He⁺ in a spherical cavity with a screening cloud: hypervirial bounds

In atomic units, H = −½∇² − 2/r + 0.75 − (1/64)r² acts in the 3D continuum region r < 4, with ψ = 0 at r = 4. The terms after the first two are the potential of a uniform cloud of charge −2 that fills the ball. Use moments of the density to locate E, the lowest level with ℓ = 1, and its force on the wall at r = R = 4, meaning −∂E/∂R at fixed potential. Levels are counted within that sector.

Bounds, including intermediate ones, are rounded outwards (lower ones down, upper ones up). Gaps come from the printed numbers.

With r = 4x and e = 32E, u = r × (radial function) obeys −u″ + Qu = eu, where Q = 2/x² − 16/x + 24 − 8x². Let ∫u² dx = 1 and w = u′(1)². For g(0) = 0, the commutator with g∂ + ∂g gives ⟨Dg⟩ = g(1)w, where Dg = ½g‴ + 2(e − Q)g′ − Q′g. So
  g = x: w = 2e + 16⟨1/x⟩ − 48 + 32⟨x²⟩
  g = x²: w = 4e⟨x⟩ − 4⟨1/x⟩ + 48 − 96⟨x⟩ + 48⟨x³⟩
  g = x³: w = 6e⟨x²⟩ − 5 + 80⟨x⟩ − 144⟨x²⟩ + 64⟨x⁴⟩
  g = x⁴: w = 8e⟨x³⟩ + 112⟨x²⟩ − 192⟨x³⟩ + 80⟨x⁵⟩
  g = x⁵: w = 10e⟨x⁴⟩ + 14⟨x²⟩ + 144⟨x³⟩ − 240⟨x⁴⟩ + 96⟨x⁶⟩
  g = x⁶: w = 12e⟨x⁵⟩ + 40⟨x³⟩ + 176⟨x⁴⟩ − 288⟨x⁵⟩ + 112⟨x⁷⟩
  g = x⁷: w = 14e⟨x⁶⟩ + 81⟨x⁴⟩ + 208⟨x⁵⟩ − 336⟨x⁶⟩ + 128⟨x⁸⟩
  g = x⁸: w = 16e⟨x⁷⟩ + 140⟨x⁵⟩ + 240⟨x⁶⟩ − 384⟨x⁷⟩ + 144⟨x⁹⟩
If Dg > 0 inside and g(1) ≤ 0, the two sides have opposite signs, so no level has that e. Dg is linear in e, so checking two energies excludes all between. The windows below are placed knowing the levels, from local-energy bounds.

The terms 0.75 − (1/64)r² are at least 0.5. Removing the wall at r = 4 lowers every level, to the Coulomb level n = 1 + 1 = 2, so E ≥ −2²/(2·2²) + 0.5 = 0. The search therefore starts at e = 0.

g = x + 4x² − 37x³ + 77x⁴ − 67x⁵ + 22x⁶ has g(1) = 0 and
  x·Dg = e(2x + 16x² − 222x³ + 616x⁴ − 670x⁵ + 264x⁶) + 329x − 3344x² + 13046x³ − 23360x⁴ + 17584x⁵ − 176x⁶ − 6432x⁷ + 2464x⁸.
At e = 0 that is 329x − 3344x² + 13046x³ − 23360x⁴ + 17584x⁵ − 176x⁶ − 6432x⁷ + 2464x⁸, which stays above 6.1x on 0 < x < 1, coming closest near x = 0.66.
At e = 4 that is 337x − 3280x² + 12158x³ − 20896x⁴ + 14904x⁵ + 880x⁶ − 6432x⁷ + 2464x⁸, which stays above 0.47x on 0 < x < 1, coming closest near x = 0.35.
This excludes 0 ≤ e ≤ 4.

g = x + 3x² − 45x³ + 119x⁴ − 140x⁵ + 80x⁶ − 18x⁷ has g(1) = 0 and
  x·Dg = e(2x + 12x² − 270x³ + 952x⁴ − 1400x⁵ + 960x⁶ − 252x⁷) + 4 + 321x − 3888x² + 17880x³ − 39664x⁴ + 43342x⁵ − 17264x⁶ − 7392x⁷ + 8960x⁸ − 2304x⁹.
At e = 4 that is 4 + 329x − 3840x² + 16800x³ − 35856x⁴ + 37742x⁵ − 13424x⁶ − 8400x⁷ + 8960x⁸ − 2304x⁹, which stays above 0.83 on 0 < x < 1, coming closest near x = 0.32.
At e = 5 that is 4 + 331x − 3828x² + 16530x³ − 34904x⁴ + 36342x⁵ − 12464x⁶ − 8652x⁷ + 8960x⁸ − 2304x⁹, which stays above 0.059 on 0 < x < 1, coming closest near x = 0.33.
This excludes 4 ≤ e ≤ 5.

g = x + 2x² − 203x³ + 1065x⁴ − 2220x⁵ + 2267x⁶ − 1138x⁷ + 226x⁸ has g(1) = 0 and
  x·Dg = e(2x + 8x² − 1218x³ + 8520x⁴ − 22200x⁵ + 27204x⁶ − 15932x⁷ + 3616x⁸) + 8 + 1063x − 16432x² + 117464x³ − 433384x⁴ + 826622x⁵ − 772760x⁶ + 223488x⁷ + 167120x⁸ − 145664x⁹ + 32544x¹⁰.
At e = 17 that is 8 + 1097x − 16296x² + 96758x³ − 288544x⁴ + 449222x⁵ − 310292x⁶ − 47356x⁷ + 228592x⁸ − 145664x⁹ + 32544x¹⁰, which stays above 0.39 on 0 < x < 1, coming closest near x = 0.57.
At e = 23 that is 8 + 1109x − 16248x² + 89450x³ − 237424x⁴ + 316022x⁵ − 147068x⁶ − 142948x⁷ + 250288x⁸ − 145664x⁹ + 32544x¹⁰, which stays above 3.6 on 0 < x < 1, coming closest near x = 0.79.
This excludes 17 ≤ e ≤ 23.

Local-energy bounds show that the lowest level is the only one between e = 5 and 17, with the next Δ ≈ 32.8 higher. For each degree of g, linear programs extend chains of excluded windows inwards from those two values until the steps become small, each aimed part of the way to the known level and checked exactly. On what is left, any g with g(1) = 1 puts w between the extremes of Dg.
degree | new windows | e ≥ | e ≤ | gap/Δ | w ≥ | w ≤ | seconds
4 | 0 | 5 | 17 | 0.37 | 9 | 35 | 0.06
6 | 0 | 5 | 17 | 0.37 | 9 | 35 | 0.1
8 | 8 | 5.8 | 10.6 | 0.15 | 11.3 | 19.8 | 0.3
10 | 11 | 8.38 | 8.71 | 0.010 | 15.58 | 16.19 | 0.4
12 | 13 | 8.503 | 8.553 | 0.0015 | 15.810 | 15.903 | 0.6
14 | 18 | 8.516 | 8.530 | 4.3e-4 | 15.834 | 15.858 | 1
16 | 16 | 8.5186 | 8.5255 | 2.1e-4 | 15.838 | 15.851 | 1
The best of these give 0.26620 ≤ E ≤ 0.26643, and the force w/(2R³) = w/128 lies between 0.12373 and 0.12384.

The eigenfunction has e ≈ 8.52, ⟨1/x⟩ ≈ 2.383, ⟨x⟩ ≈ 0.4916 and ⟨x²⟩ ≈ 0.2710 (uncertified), so the first relation reads w ≈ 17.04 + 38.13 − 48.00 + 8.67 ≈ 15.8.